A screened interlayer exciton

For layers 3 apart with screening length r₀ = 1, the attraction is modelled as v = ∫₀^∞ e^(−t) dt/√(r² + 9 + t²). In excitonic units the relative motion in the continuum plane has H = −½∇² + V, with V = −v. Enclose E, the lowest level with angular momentum m = 2.

Bounds are rounded outwards (lower ones down, upper ones up), and coefficients so as to lower each tangent and raise the parabola. Gaps and percentages come from the printed numbers.

On radial functions, with measure r dr, H = −½(d²/dr² + (1/r)d/dr) + 2/r² + V. Near 0, v ≈ 0.3102, and far out v ≈ 1/r − 5.5/r³. Since V ≥ −1/r, the Coulomb level with no nodes, n = 5/2, gives E ≥ −1²/(2·2.5²) = −2/25. V is convex in 1/r, so it lies above its tangent at r = 7.8, −0.0177 − 0.7835/r. Hence E ≥ −0.0177 − 0.7835²/(2·2.5²) ≥ −0.0669. V is concave in r², so it lies below the parabola −0.1378 + 0.0004286r² that touches at r = 10. Its frequency is ω = √0.0008572, so E ≤ −0.1378 + 3ω ≤ −0.0499.

The positive function ψ = r² (r + 1.5)^(0.525) exp(−0.3536r) has
  Hψ/ψ = V − 0.06251648 + 0.009/r + 1.06064/(r + 1.5) + 0.1246875/(r + 1.5)².
Interval arithmetic shows that this exceeds −0.0643 everywhere, so by Barta's theorem E does too.
Some values, each from the unrounded v:
r | r·v | V | tangent | parabola | Hψ/ψ
0.3 | 0.0926 | −0.309 | −2.63 | −0.138 | 0.286
1 | 0.296 | −0.296 | −0.801 | −0.137 | 0.0948
2 | 0.525 | −0.263 | −0.409 | −0.136 | −0.00743
5 | 0.837 | −0.167 | −0.174 | −0.127 | −0.0619
7 | 0.905 | −0.129 | −0.130 | −0.117 | −0.0640
10 | 0.950 | −0.0950 | −0.0961 | −0.0949 | −0.0634
20 | 0.987 | −0.0493 | −0.0569 | 0.0336 | −0.0618
50 | 0.998 | −0.0200 | −0.0334 | 0.934 | −0.0617

Temple's E ≥ ⟨H⟩ − variance/(ρ − ⟨H⟩) needs a floor ρ under all but one level of m = 2. The tangent at r = 13, with n = 7/2, gives −0.00451 − 0.9107²/(2·3.5²) ≥ −0.03837. That is used as ρ. The trial φ = r² (1 + 0.39r)exp(−0.39r) has Hφ = r² (0.4563 − 0.0296595r)exp(−0.39r) + Vφ, so ⟨H⟩ ≈ 0.04563 − 0.10822 = −0.06259, the first term being kinetic, with variance 2.43e-6. Subtracting 2.43e-6/0.0242 gives E ≥ −0.06270.

Lehmann's and Ritz's bounds from r² (1 + αr)exp(−αr), with a geometric sequence of α chosen afresh in each row. The moments (uncertified) are Ritz's, and the variance is that of the mixture with the highest Temple bound. Gaps are relative to the binding at the best upper bound.
functions | first α | ratio | ⟨r⟩ | ⟨v⟩ | variance | lower | upper | gap/binding | seconds, given the α
1 | 0.39 | – | 9.67 | 0.108 | 2.4e-6 | −0.06270 | −0.06259 | 0.0018 | 0.007
2 | 0.39 | 3 | 9.69 | 0.108 | 3.6e-7 | −0.062612 | −0.062596 | 2.6e-4 | 0.008
3 | 0.39 | 1.5 | 9.73 | 0.108 | 4.3e-7 | −0.062611 | −0.062598 | 2.1e-4 | 0.01
5 | 0.3 | 1.3 | 9.80 | 0.107 | 3.6e-9 | −0.062606705 | −0.062606607 | 1.6e-6 | 0.01
8 | 0.3 | 1.2 | 9.80 | 0.107 | 2.2e-10 | −0.0626066419 | −0.0626066338 | 1.3e-7 | 0.02

So −0.0626066419 ≤ E ≤ −0.0626066338. Half of the variance comes from r < 2.0 with one function, and from r < 5.0 with 8. Relative to the binding energy, the earlier lower bounds fall short of the best upper one by 28% (Coulomb), 6.9% (tangent) and 2.7% (Barta).

Varying r₀:
r₀ | tangent | parabola | lower | upper
0.35 | −0.0682 | −0.0506 | −0.063973 | −0.063972
0.7 | −0.0676 | −0.0503 | −0.063354 | −0.063353
1 | −0.0669 | −0.0499 | −0.062607 | −0.062606
1.4 | −0.0657 | −0.0492 | −0.061426 | −0.061425
2.8 | −0.0609 | −0.0466 | −0.056814 | −0.056813